Temple–Kato bounds from the top down for a particle on the 3-sphere

(a) A particle on the unit 3-sphere has H = −∇² + V with V = (1/4) cos θ − cos²θ (ħ²/2m = 1), where θ is the angle from a pole. E₀ < E₁ < … are its levels among functions of θ alone. Starting from a crude lower bound on E₂, enclose E₁ and then E₀.
(b) As in (a), with V = cos θ − cos²θ.
(c) As in (a), with V = 2 cos θ − cos²θ.

Bounds are rounded outwards (lower ones down, upper ones up), and energy variances are rounded up. Gaps and percentages come from the rounded numbers as printed.

(a) Here ∇²ψ = ψ″ + 2ψ′ cot θ, with weight sin²θ. With c = cos θ ∈ [−1, 1], V = c/4 − c².

Without V, level n is n(n + 2). Since
  V + 5/4 = −c² + c/4 + 5/4 = (c + 1)(5/4 − c) ≥ 0
min–max gives E₂ ≥ 8 − 5/4 = 27/4.

Write η for a state's mean energy and σ² for its variance. For χ = c, (H − 2)χ = −c³ + c²/4 + c. Averaging over the normalized measure, ⟨cⁿ⁺²⟩/⟨cⁿ⟩ = (n + 1)/(n + 4) and odd moments vanish, so ⟨c²⟩ = 1/4, ⟨c⁴⟩ = 1/8 and ⟨c⁶⟩ = 5/64. Then
  ‖χ‖² = ⟨c²⟩ = 1/4
  (χ, (H − 2)χ) = ⟨−c⁴ + c³/4 + c²⟩ = −1/8 + 1/4 = 1/8
  ‖(H − 2)χ‖² = ⟨c⁶ − c⁵/2 − 31c⁴/16 + c³/2 + c²⟩ = 5/64 − 31/128 + 1/4 = 11/128
so η₁ = 2 + (1/8)/(1/4) = 5/2 and σ₁² = (11/128)/(1/4) − (1/2)² = 3/32. As (H − E₁)(H − 27/4) ≥ 0, E₁ ≥ 5/2 − (3/32)/(27/4 − 5/2) = 337/136 > 2.477941.

Now E₁ ≥ 12/5 serves in Temple's inequality for the lowest level. For ψ = 1 − c/10 + 2c²/15, Hψ = −2c⁴/15 + 2c³/15 + c²/24 − c/20 − 4/15. With ⟨c⁸⟩ = 7/128 as well,
  ‖ψ‖² = ⟨4c⁴/225 − 2c³/75 + 83c²/300 − c/5 + 1⟩ = 1/450 + 83/1200 + 1 = 3857/3600
  (ψ, Hψ) = ⟨−4c⁶/225 + 7c⁵/225 − 127c⁴/900 + 49c³/400 + c²/90 − 7c/300 − 4/15⟩ = −1/720 − 127/7200 + 1/360 − 4/15 = −679/2400
  ‖Hψ‖² = ⟨4c⁸/225 − 8c⁷/225 + c⁶/150 + 11c⁵/450 + 857c⁴/14400 − 271c³/3600 − 71c²/3600 + 2c/75 + 16/225⟩ = 7/7200 + 1/1920 + 857/115200 − 71/14400 + 16/225 = 8653/115200
so η = (−679/2400)/(3857/3600) = −291/1102 and σ² = (8653/115200)/(3857/3600) − (291/1102)² < 0.000378. Thus E₀ ≥ −291/1102 − 0.000378/(12/5 + 291/1102) > −0.264208.

Since E₀ ≤ −291/1102, also (H + 291/1102)(H − E₁) ≥ 0, and χ gives Kato's E₁ ≤ 5/2 + (3/32)/(5/2 + 291/1102) < 2.533918.

So −0.264208 ≤ E₀ ≤ −0.264065, a gap of 0.015% of the zero-point energy (0.986). Numerically (uncertified) E₀ ≈ −0.2640969. On the same scale the lower bound misses it by 0.011%, and the upper by 0.0032%. The interval 2.477941 ≤ E₁ ≤ 2.533918, around the numerical 2.4977856, is 2.0% of the numerical spacing.

(b) With c = cos θ ∈ [−1, 1], V = c − c².

Without V, level n is n(n + 2). Since
  V + 2 = −c² + c + 2 = (c + 1)(2 − c) ≥ 0
min–max gives E₂ ≥ 8 − 2 = 6.

For χ = 1/6 + c − c²/6, (H − 3)χ = c⁴/6 − 7c³/6 + c/6 − 1/6. Averaging over the normalized measure, ⟨cⁿ⁺²⟩/⟨cⁿ⟩ = (n + 1)/(n + 4) and odd moments vanish, so ⟨c²⟩ = 1/4, ⟨c⁴⟩ = 1/8, ⟨c⁶⟩ = 5/64 and ⟨c⁸⟩ = 7/128. Then
  ‖χ‖² = ⟨c⁴/36 − c³/3 + 17c²/18 + c/3 + 1/36⟩ = 1/288 + 17/72 + 1/36 = 77/288
  (χ, (H − 3)χ) = ⟨−c⁶/36 + 13c⁵/36 − 41c⁴/36 − 2c³/9 + 7c²/36 − 5c/36 − 1/36⟩ = −5/2304 − 41/288 + 7/144 − 1/36 = −95/768
  ‖(H − 3)χ‖² = ⟨c⁸/36 − 7c⁷/18 + 49c⁶/36 + c⁵/18 − 4c⁴/9 + 7c³/18 + c²/36 − c/18 + 1/36⟩ = 7/4608 + 245/2304 − 1/18 + 1/144 + 1/36 = 401/4608
so η₁ = 3 + (−95/768)/(77/288) = 1563/616 and σ₁² = (401/4608)/(77/288) − (285/616)² < 0.112. As (H − E₁)(H − 6) ≥ 0, E₁ ≥ 1563/616 − 0.112/(6 − 1563/616) > 2.50499.

Now E₁ ≥ 5/2 serves in Temple's inequality for the lowest level. For ψ = 1 − 2c/5 + c²/5, Hψ = −c⁴/5 + 3c³/5 + c²/5 − c/5 − 2/5. With the same moments,
  ‖ψ‖² = ⟨c⁴/25 − 4c³/25 + 14c²/25 − 4c/5 + 1⟩ = 1/200 + 7/50 + 1 = 229/200
  (ψ, Hψ) = ⟨−c⁶/25 + c⁵/5 − 2c⁴/5 + 12c³/25 + c²/5 − c/25 − 2/5⟩ = −1/320 − 1/20 + 1/20 − 2/5 = −129/320
  ‖Hψ‖² = ⟨c⁸/25 − 6c⁷/25 + 7c⁶/25 + 8c⁵/25 − c⁴/25 − 14c³/25 − 3c²/25 + 4c/25 + 4/25⟩ = 7/3200 + 7/320 − 1/200 − 3/100 + 4/25 = 477/3200
so η = (−129/320)/(229/200) = −645/1832 and σ² = (477/3200)/(229/200) − (645/1832)² < 0.00623. Thus E₀ ≥ −645/1832 − 0.00623/(5/2 + 645/1832) > −0.35426.

Since E₀ ≤ −645/1832, also (H + 645/1832)(H − E₁) ≥ 0, and χ gives Kato's E₁ ≤ 1563/616 + 0.112/(1563/616 + 645/1832) < 2.57610.

So −0.35426 ≤ E₀ ≤ −0.35207, a gap of 0.13% of the zero-point energy (1.65). Numerically (uncertified) E₀ ≈ −0.352635. On the same scale the lower bound misses it by 0.098%, and the upper by 0.034%. The interval 2.50499 ≤ E₁ ≤ 2.57610, around the numerical 2.540588, is 2.5% of the numerical spacing. Note that η₁ ≈ 2.537338 lies below E₁, so it is no upper bound.

(c) With c = cos θ ∈ [−1, 1], V = 2c − c².

Without V, level n is n(n + 2). Since
  V + 3 = −c² + 2c + 3 = (c + 1)(3 − c) ≥ 0
min–max gives E₂ ≥ 8 − 3 = 5.

For χ = 3/10 + c − 2c²/5, (H − 3)χ = 2c⁴/5 − 9c³/5 − 3c²/10 + 3c/5 − 1/10. Averaging over the normalized measure, ⟨cⁿ⁺²⟩/⟨cⁿ⟩ = (n + 1)/(n + 4) and odd moments vanish, so ⟨c²⟩ = 1/4, ⟨c⁴⟩ = 1/8, ⟨c⁶⟩ = 5/64 and ⟨c⁸⟩ = 7/128. Then
  ‖χ‖² = ⟨4c⁴/25 − 4c³/5 + 19c²/25 + 3c/5 + 9/100⟩ = 1/50 + 19/100 + 9/100 = 3/10
  (χ, (H − 3)χ) = ⟨−4c⁶/25 + 28c⁵/25 − 39c⁴/25 − 27c³/25 + 11c²/20 + 2c/25 − 3/100⟩ = −1/80 − 39/200 + 11/80 − 3/100 = −1/10
  ‖(H − 3)χ‖² = ⟨4c⁸/25 − 36c⁷/25 + 3c⁶ + 39c⁵/25 − 43c⁴/20 + 21c²/50 − 3c/25 + 1/100⟩ = 7/800 + 15/64 − 43/160 + 21/200 + 1/100 = 143/1600
so η₁ = 3 + (−1/10)/(3/10) = 8/3 and σ₁² = (143/1600)/(3/10) − (1/3)² = 269/1440. As (H − E₁)(H − 5) ≥ 0, E₁ ≥ 8/3 − (269/1440)/(5 − 8/3) = 2897/1120 > 2.5866.

Now E₁ ≥ 5/2 serves in Temple's inequality for the lowest level. For ψ = 1 − 2c/3 + c²/3, (H + 1)ψ = −c⁴/3 + 4c³/3 + 2c²/3 − 2c/3 + 1/3. With the same moments,
  ‖ψ‖² = ⟨c⁴/9 − 4c³/9 + 10c²/9 − 4c/3 + 1⟩ = 1/72 + 5/18 + 1 = 31/24
  (ψ, (H + 1)ψ) = ⟨−c⁶/9 + 2c⁵/3 − c⁴ + 2c³/3 + 11c²/9 − 8c/9 + 1/3⟩ = −5/576 − 1/8 + 11/36 + 1/3 = 97/192
  ‖(H + 1)ψ‖² = ⟨c⁸/9 − 8c⁷/9 + 4c⁶/3 + 20c⁵/9 − 14c⁴/9 + 8c²/9 − 4c/9 + 1/9⟩ = 7/1152 + 5/48 − 7/36 + 2/9 + 1/9 = 287/1152
so η = −1 + (97/192)/(31/24) = −151/248 and σ² = (287/1152)/(31/24) − (97/248)² < 0.0399. Thus E₀ ≥ −151/248 − 0.0399/(5/2 + 151/248) > −0.6218.

Since E₀ ≤ −151/248, also (H + 151/248)(H − E₁) ≥ 0, and χ gives Kato's E₁ ≤ 8/3 + (269/1440)/(8/3 + 151/248) < 2.7237.

So −0.6218 ≤ E₀ ≤ −0.6088, a gap of 0.54% of the zero-point energy (2.39). Numerically (uncertified) E₀ ≈ −0.61464. On the same scale the lower bound misses it by 0.30%, and the upper by 0.24%. The interval 2.5866 ≤ E₁ ≤ 2.7237, around the numerical 2.65565, is 4.2% of the numerical spacing.